Periodic minorants for the fluxonium potential φ² + 16 cos φ + 8 cos 2φ

A Josephson junction shunted by an inductor, at half a flux quantum, has H = 4n² + V in units of its charging energy, with V = φ² + 16 cos φ + 8 cos 2φ. Here n = −i d/dφ, and φ runs over the whole line. Bound the two lowest levels, E₀ and E₁.

Bounds, including those on π² and E₁ − E₀, are rounded outwards (lower ones down, upper ones up). Gaps come from the printed numbers.

Replacing the cosines by −24 leaves an oscillator of frequency 4, so E₀ ≥ −22.00 and E₁ ≥ −18.00. To do better, take a whole number M, put z = cos(φ/M), and keep the first J of the positive terms in φ² = M²[2(1 − z) + (1/3)(1 − z)² + (4/45)(1 − z)³ + …], for |φ| ≤ πM. Neumann cuts at ±πM only lower the levels, so in each parity the lesser of the inner level and the least V outside is a lower bound. With M = 2, V > 15.2 outside, as π² > 9.8, and J = 1 gives V ≥ 64z⁴ − 32z² − 8z inside. The inner problem's lowest even and odd states ψ have the sign of a factor G, so μₜ = ∫zᵗGψ dφ are moments of a positive measure (Handy and Bessis). Write (H − E)Gh(z) = GR, with primes for d/dz. Then ∫GRψ dφ = 0 is their recursion.
For E₀, with G = 1 and μ₀ = 1:
  R = (z² − 1)h″ + zh′ + (64z⁴ − 32z² − 8z − E)h
  64μₜ₊₄ − 32μₜ₊₂ − 8μₜ₊₁ + [t² − E]μₜ − t(t − 1)μₜ₋₂ = 0
  μ₄ = (E + 8μ₁ + 32μ₂)/64
  μ₅ = (−μ₁ + Eμ₁ + 8μ₂ + 32μ₃)/64
  μ₆ = (4 + E + 8μ₁ + 24μ₂ + 2Eμ₂ + 16μ₃)/128
At E = −3,
  h = z⁶ − 0.2z⁵ − 1.5z⁴ − 0.3z³ + 0.4z² + 0.34z + 0.295
  h′ = 6z⁵ − z⁴ − 6z³ − 0.9z² + 0.8z + 0.34
  h″ = 30z⁴ − 4z³ − 18z² − 1.8z + 0.8
  R = 64z¹⁰ − 12.8z⁹ − 128z⁸ − 20.8z⁷ + 114.2z⁶ + 37.76z⁵ − 50.02z⁴ − 13.68z³ + 8.64z² + 0.8z + 0.085
R is positive for −1 < z < 1, with minimum 0.028 at z ≈ 0.601. As h > 0 too, the local energy E + R/h exceeds E, and E₀ > −3 (Barta).
For E₁, with G = sin(φ/4) and μ₀ = 1:
  R = (z² − 1)h″ + (2z + 1)h′ + (64z⁴ − 32z² − 8z + 0.25 − E)h
  64μₜ₊₄ − 32μₜ₊₂ − 8μₜ₊₁ + [0.25(2t + 1)² − E]μₜ + tμₜ₋₁ − t(t − 1)μₜ₋₂ = 0
  μ₄ = (−1 + 4E + 32μ₁ + 128μ₂)/256
  μ₅ = (−4 − 9μ₁ + 4Eμ₁ + 32μ₂ + 128μ₃)/256
  μ₆ = (15 + 4E + 16μ₁ + 78μ₂ + 8Eμ₂ + 64μ₃)/512
At E = −2.14,
  h = z⁸ + z⁷ − z⁶ − 2.2z⁵ − 1.1z⁴ + 0.45z³ + 0.93z² + 0.86z + 0.43
  h′ = 8z⁷ + 7z⁶ − 6z⁵ − 11z⁴ − 4.4z³ + 1.35z² + 1.86z + 0.86
  h″ = 56z⁶ + 42z⁵ − 30z⁴ − 44z³ − 13.2z² + 2.7z + 1.86
  R = 64z¹² + 64z¹¹ − 96z¹⁰ − 180.8z⁹ + 27.99z⁸ + 173.59z⁷ + 18.93z⁶ − 69.818z⁵ − 11.469z⁴ + 11.1155z³ + 1.7127z² − 0.5046z + 0.0277
R is positive for −1 < z < 1, with minimum 0.0031 at z ≈ 0.0875. Also h > 0, so E₁ > −2.14.

The table has the best bounds found for other M and J too, each with an exactly checked h. Diagonalization guides the choice of M, E and the highest moment, and the times leave out the lower orders run first. The gap is from E₀'s lower bound to its best upper bound, which is given below, relative to E₁ − E₀ ≈ 0.0379.

M | J | highest moment in either parity | E₀ ≥ | E₁ ≥ | gap | seconds
2 | 1 | 20 | −2.00 | −1.98 | 20 | 0.3
2 | 2 | 20 | −1.43 | −1.40 | 4.5 | 0.4
3 | 1 | 32 | −1.58 | −1.55 | 8.5 | 0.9
3 | 3 | 32 | −1.2640 | −1.2263 | 0.16 | 1
4 | 4 | 48 | −1.25822 | −1.22034 | 0.0041 | 4
5 | 8 | 56 | −1.25806662 | −1.22018884 | 4.2×10⁻⁶ | 10

For M = 3 and J = 3 the potential is 256z⁶ − 384z⁴ + 63.2z³ + 149.4z² − 74.4z + 13.8. Moments up to z⁸, z¹², z¹⁶, z²⁰, z²⁴ and z³² give E₀ ≥ −7.6, −3.7, −1.58, −1.293, −1.270 and −1.2640.

From above, a Gaussian of variance v, and φ times it, have the energies
  1/v + v + 16 exp(−0.5v) + 8 exp(−2v)
  3/v + 3v + 16(1 − v) exp(−0.5v) + 8(1 − 4v) exp(−2v)

oscillator states of each parity | v | E₀ ≤ | E₁ ≤
1 | 2 | 8.54 | 0.59
4 | 0.7 | −1.191 | −1.166
12 | 0.5 | −1.25806644 | −1.22018833
45 | 0.4 | −1.25806646 | −1.22018845

So the best bounds put the transition energy E₁ − E₀ in [0.03787762, 0.03787817].